Proving the ground-state spin of a seven-site cluster with 10 bonds as the repulsion varies

The seven sites have one orbital each, and the 10 bonds are 1–2–3–4–5–6, 1–4, 1–6, 2–5, 3–7 and 5–7. The Hamiltonian is H = −t Σ hᵢⱼ + U Σ nᵢ↑nᵢ↓, where hᵢⱼ = Σσ (c†ᵢσ cⱼσ + h.c.) hops along a bond. Here t = 1, so energies are in units of t.

E(S) is the finite model's lowest energy with four electrons and total spin S. Which spin is lowest at each point of 6 ≤ U ≤ 16?

Lower bounds are rounded down, intervals where the spin is proved are rounded inwards, and those that contain a crossing outwards. Percentages come from the printed intervals.

The one-electron levels are ±2.962, ±1, ±0.477 and 0, so four free electrons close a shell below a gap of 0.523. Values on a grid prove nothing in between, but each E is a minimum of functions linear in U, and so is concave. It therefore lies above the chord through any two lower bounds, between their points, and below the straight line ⟨H(U)⟩ of any one trial state, whose slope is that state's number of doubly occupied sites. The lower bounds below come from verified Cholesky factorizations (the numbers of multiplets are 196 for S = 0 and 210 for S = 1; 0.3 s in all), and the lines from the lowest state at each point, rounded upwards.

U | E(0) ≥ | line above E(0) | E(1) ≥ | line above E(1) | other spins ≥
6 | −6.1314 | −6.8892 + 0.1264U | −6.0671 | −6.6884 + 0.1036U | −4.4393
8 | −5.9230 | −6.6099 + 0.0859U | −5.8954 | −6.463 + 0.071U | −4.4393
10 | −5.7772 | −6.3946 + 0.0618U | −5.7749 | −6.2859 + 0.0512U | −4.4393
10.5 | −5.7475 | −6.3486 + 0.0573U | −5.7502 | −6.248 + 0.0475U | −4.4393
12 | −5.6702 | −6.2261 + 0.0464U | −5.6863 | −6.1465 + 0.0384U | −4.4393
16 | −5.5244 | −5.9831 + 0.0287U | −5.5655 | −5.945 + 0.0238U | −4.4393

The lines above E(1) from U = 12 and 16 meet at U ≈ 13.8014, at a height of −5.6165. The nearest rival chord, under E(0), is at −5.6045 there and clears both ends too, so S = 1 on that whole interval. Between U = 10 and 10.5, the chord under E(1) minus the line −6.3946 + 0.0618U above E(0) goes from 0.0017 to −0.0045, which gives S = 0 from 10 up to 10.13. Between U = 10.5 and 10, the chord under E(0) minus the line −6.248 + 0.0475U above E(1) goes from 0.00175 to −0.0042, which gives S = 1 from 10.5 down to 10.36. The points were chosen one at a time, each near the middle of a long stretch that was still open. Using every interval's chords and the lines from its two ends, they decide this much:

point added | proved | share of the range left open
6 and 16 | S = 0 on (6, 6.83); S = 1 on (14.93, 16) | 81%
12 | S = 0 on (6, 7.01); S = 1 on (11.6, 16) | 46%
10 | S = 0 on (6, 7.19) and (9.85, 10.09); S = 1 on (10.98, 16) | 36%
8 | S = 0 on (6, 10.09); S = 1 on (10.98, 16) | 8.9%
10.5 | S = 0 on (6, 10.13); S = 1 on (10.36, 16) | 2.3%

The singlet and the triplet cross somewhere in 10.13 ≤ U ≤ 10.36. At U = 10 their lines' slopes are 0.0618 and 0.0512, so raising U favours the triplet.